Building a superpotential for a Coulomb potential with an exponential core in two dimensions, one function at a time

In the continuum in two dimensions, H = −½∇² + V(r) in atomic units, with V(r) = −1/r + 2e^(−0.5r). Bound the lowest level E with m = 0 and with |m| = 2 by factorizing H. Errors are relative to the binding energy.

Bounds are rounded outwards (lower ones down, upper ones up). Errors come from the printed numbers, unless stated otherwise.

For m = 0 and any φ(r), let A = d/dr − 1/(2r) + φ. On reduced radial functions H = ½A†A + L, where L = V + ½(φ′ + φ/r − φ²), so E ≥ inf L (Barta), as A†A ≥ 0. If the solution of Au = 0 has a finite norm and energy, it gives the upper bound ⟨L⟩. Maximizing inf L is a convex problem. Of 27 candidate terms, each step adds the one that does best and can be rounded and proved in interval arithmetic, with near ties going to the shorter formula. A few of the others, picked by rank, are compared with it, using unrounded and uncertified optima. The tables give each step's bounds, L at a few radii, and the time to round and prove the lower bound. Errors are measured from the middle of the node count's interval.

1. Alone, 1/(2 + r) leaves an error of 49%. Using e^(−0.5r) instead would make it 1.2 times as large, and using a constant instead would make it 7.1 times as large. With φ = 4.3/(2 + r), L = −1/r + 2.15/(r(2 + r)) + 2e^(−0.5r) − 11.395/(2 + r)² ≥ −0.665, tightest at r ≈ 0.23. Here u = √r (2 + r)^(−4.3).
2. Adding e^(−r) removes 93% of the error. That gain would be 99% as large with r e^(−0.5r), 88% with 1/(1 + r) and under 1% with 1/√r. With φ = 5.91/(2 + r) − 0.94e^(−r), L = −1/r + 2.955/(r(2 + r)) + 2e^(−0.5r) − 20.41905/(2 + r)² − 0.47e^(−r)/r + 0.47e^(−r) + 5.5554e^(−r)/(2 + r) − 0.4418e^(−2r) ≥ −0.462, tightest at r ≈ 0.17. Here u = √r (2 + r)^(−5.91) exp(−0.94e^(−r)).
3. Adding r e^(−2r) removes 96% of the error. That gain would be 97% as large with 1/(1 + r), 77% with r e^(−4r²) and under 1% with 1/√r. With φ = 5.795/(2 + r) − 0.8975e^(−r) + 0.1034r e^(−2r), L = −1/r + 2.8975/(r(2 + r)) + 2e^(−0.5r) − 19.6885125/(2 + r)² − 0.44875e^(−r)/r + 0.44875e^(−r) + 5.2010125e^(−r)/(2 + r) − 0.299353125e^(−2r) − 0.1034r e^(−2r) − 0.599203r e^(−2r)/(2 + r) + 0.0928015r e^(−3r) − 0.00534578r²e^(−4r) ≥ −0.44802, tightest at r ≈ 0.83.
4. Adding r e^(−0.25r²) removes 43% of the error. That gain would be 53% as large with a constant. With φ = 6.06/(2 + r) − 1.0296e^(−r) + 0.078r e^(−2r) − 0.0439r e^(−0.25r²), φ′ = −6.06/(2 + r)² + 1.0296e^(−r) + 0.078(1 − 2r)e^(−2r) + 0.02195(r² − 2)e^(−0.25r²) and L ≥ −0.44777, tightest at r ≈ 0.12 and 0.72.
5. Adding r/(4 + r²) removes 70% of the error. That gain would be 96% as large with e^(−5r). With φ = 5.73/(2 + r) − 0.865e^(−r) + 0.1074r e^(−2r) − 0.0537r e^(−0.25r²) + 0.2656r/(4 + r²), φ′ = −5.73/(2 + r)² + 0.865e^(−r) + 0.1074(1 − 2r)e^(−2r) + 0.02685(r² − 2)e^(−0.25r²) − 0.2656(2 + r)(r − 2)/(4 + r²)² and L ≥ −0.447534, tightest at r ≈ 0.19, 0.78 and 2.1.

A validated node count gives −0.44743385 < E < −0.44743384.
step | lower | error | upper | error | L(0.03) | L(0.19) | L(0.49) | L(1) | L(3) | time
1 | −0.665 | 49% | −0.4374 | 2.2% | 1.175 | −0.653 | −0.551 | −0.336 | −0.200 | 20 ms
2 | −0.462 | 3.3% | −0.447414 | 0.0044% | −0.304 | −0.462 | −0.445 | −0.449 | −0.437 | 60 ms
3 | −0.44802 | 0.13% | −0.447409 | 0.0056% | −0.44788 | −0.44798 | −0.44797 | −0.44795 | −0.4171 | 0.1 s
4 | −0.44777 | 0.075% | −0.4474285 | 0.0012% | −0.44454 | −0.44759 | −0.44760 | −0.44756 | −0.44210 | 0.2 s
5 | −0.447534 | 0.022% | −0.4474286 | 0.0012% | −0.447447 | −0.447533 | −0.447500 | −0.447486 | −0.44249 | 0.3 s

Refitting without one term multiplies the final unrounded error by 48 (1/(2 + r)), 15 (e^(−r)), 9.2 (r e^(−2r)), 5.7 (r e^(−0.25r²)) and 3.2 (r/(4 + r²)). At step 4 the dual optimum (uncertified), the lowest-energy distribution that these terms can't rule out, puts probabilities 0.2910, 0.6870 and 0.0220 at r ≈ 0.1128, 0.7063 and 2.164. Its ⟨r⟩ ≈ 0.566 and ⟨V⟩ ≈ −2.03 compare with the true 0.608 and −2.02.

For |m| = 2, L = V + ½(φ′ + 5φ/r − φ²).

1. Alone, 1/(20 + r) leaves an error of 28%. Using 1/√r instead would make it about the same, and using e^(−0.05r) instead would make it 1.1 times as large. With φ = 8/(20 + r), L = −1/r + 20/(r(20 + r)) + 2e^(−0.5r) − 36/(20 + r)² ≥ −0.0617, tightest at r ≈ 11. Here u = r^(5/2) (20 + r)⁻⁸.
2. Adding r/(25 + r²) removes 86% of the error. That gain would be 90% as large with r e^(−0.2r). With φ = 30/(20 + r) − 10.36r/(25 + r²), L = −1/r + 75/(r(20 + r)) + 2e^(−0.5r) − 31.08/(25 + r²) − 465/(20 + r)² + 310.8r/((20 + r)(25 + r²)) − 43.3048r²/(25 + r²)² ≥ −0.0502, tightest at r ≈ 9.9 and 20. Here u = r^(5/2) (20 + r)⁻³⁰ (25 + r²)^(5.18).
3. Adding r e^(−0.04r²) removes 72% of the error. That gain would be 79% as large with e^(−0.2r). With φ = 29.7/(20 + r) − 10.41r/(25 + r²) − 0.054r e^(−0.04r²), φ′ = −29.7/(20 + r)² + 10.41(5 + r)(r − 5)/(25 + r²)² + 0.00216(2r² − 25)e^(−0.04r²) and L ≥ −0.04883, tightest at r ≈ 7.4 and 12.

A validated node count gives −0.048297 < E < −0.048296.
step | lower | error | upper | error | L(6) | L(9.8) | L(14) | L(19) | L(30) | time
1 | −0.0617 | 28% | −0.0299 | 38% | 0.0079 | −0.0592 | −0.0587 | −0.0492 | −0.0344 | 20 ms
2 | −0.0502 | 3.9% | −0.0461 | 4.5% | −0.0269 | −0.0502 | −0.0496 | −0.0502 | −0.0469 | 70 ms
3 | −0.04883 | 1.1% | −0.04800 | 0.61% | −0.04518 | −0.04857 | −0.04875 | −0.04876 | −0.04545 | 0.1 s

At step 3 the dual optimum (uncertified), the lowest-energy distribution that these terms can't rule out, puts probabilities 0.128, 0.498 and 0.374 at r ≈ 7.22, 12.2 and 18.5. Its ⟨r⟩ ≈ 13.9 and ⟨V⟩ ≈ −0.0695 compare with the true 14.3 and −0.0689.

These factorizations alone put the excitation energy between 0.39859 and 0.39954.